Relaxation rate of a birth–death process with cooperatively repressed production

A count n = 0, 1, 2, … rises by one at rate b(n) = 0.5n + 100/(n² + 9) (division + cooperatively repressed production) and falls by one at rate d(n) = 0.5n + 0.1n(n − 1) (decay + pairwise competition). Bound the generator's gap Δ, with no cut-off on n.

Bounds are rounded outwards (lower ones down, upper ones up), and the constant B in Hardy's inequality is rounded up. Percentages come from the printed bounds.

For any observable f, the differences f(n+1) − f(n) decay under a tridiagonal matrix whose row n is −d(n), a(n) = b(n) + d(n+1), −b(n+1). Constants drop out, so its lowest level is Δ. A positive trial vector with successive ratios v(n) gives Chen's Barta-type bound Δ ≥ inf κ(n), κ = a(n) − d(n)/v(n−1) − b(n+1)v(n).
With v = 1, κ = (n⁵ + 2n⁴ + 19n³ + 18n² + 1090n + 500)/[5(n² + 9)(n² + 2n + 10)], and runs 10/9, 163/65, 2.54, 97/45, 158/85, 1.72, …. Its least value is at n = 0, so Δ ≥ 10/9.

From π(n+1)/π(n) = b(n)/d(n+1), the equilibrium π runs 0.000099, 0.0022, 0.0192, 0.0794, 0.1750, 0.2333, 0.2116, 0.1435, 0.0781, 0.0358, 0.0144, 0.0052, …, with median 5. Hardy's inequality gives Δ ≥ 1/(4B), where B is the largest product of a tail's probability and the resistance Σ1/(πb) between it and the median. From the unrounded π, the largest on each side are 0.1008 × 2.738 for n ≤ 3 and 0.2793 × 1.693 for n ≥ 7. So Δ ≥ 1/(4 × 0.473) ≥ 0.528.

To force κ ≥ x, take p(n) = b(n+1)v(n) from the pivots p(n) = a(n) − x − b(n)d(n)/p(n−1). Long values of b, d and a are shown to five digits, but used unrounded:
n | b | d | a | p at x = 1.83, rounded down | at 1.84, up
0 | 100/9 | 0 | 209/18 | 9.781 | 9.772
1 | 10.5 | 0.5 | 11.7 | 9.333 | 9.323
2 | 113/13 | 1.2 | 1403/130 | 7.844 | 7.834
3 | 127/18 | 2.1 | 923/90 | 6.536 | 6.525
4 | 6 | 3.2 | 10.5 | 5.732 | 5.718
5 | 185/34 | 4.5 | 389/34 | 5.339 | 5.32
6 | 47/9 | 6 | 1163/90 | 5.223 | 5.193
7 | 303/58 | 7.7 | 4299/290 | 5.292 | 5.238
8 | 392/73 | 9.6 | 17.070 | 5.498 | 5.389
9 | 101/18 | 11.7 | 353/18 | 5.84 | 5.589
10 | 645/109 | 14 | 4887/218 | 6.401 | 5.755
11 | 163/26 | 16.5 | 3311/130 | – | 5.655
12 | 1018/153 | 19.2 | 28.754 | – | 4.324
13 | 1257/178 | 22.1 | 32.262 | – | −5.671
As p(10) ≥ b(11), continue with v = 1. Then κ(11 + j) − 1.83 ≥ (20j⁵ + 957j⁴ + 17922j³ + 159727j² + 657782j + 965930)/[100(j² + 24j + 153)(j² + 22j + 130)] ≥ 0, so Δ ≥ 1.83. The pivot −5.671 shows that a finite block has a level at or below 1.84, so Δ ≤ 1.84.

The same two tests, with x optimized:
pivots kept | tail v | Δ ≥ | Δ ≤ | width over the best upper bound | seconds
3 | 51/50 | 1.70 | 7.40 | 310% | 0.2
5 | 51/50 | 1.70 | 4.24 | 138% | 0.2
8 | 1 | 1.817 | 2.30 | 26% | 0.2
10 | 1 | 1.8276 | 1.95 | 6.7% | 0.2
13 | 1 | 1.83600 | 1.8429 | 0.38% | 0.2
15 | 1 | 1.83651 | 1.83715 | 0.035% | 0.2
18 | 1 | 1.83656 | 1.83658 | 0.0011% | 0.2

So 1.83656 ≤ Δ ≤ 1.83658, a width of 0.0011% of the upper bound. Hardy reaches 29% of that bound, and v = 1 reaches 60%. The test function n has ⟨b⟩/Var n ≈ 5.68/3.09, about 1.00 times that bound (uncertified).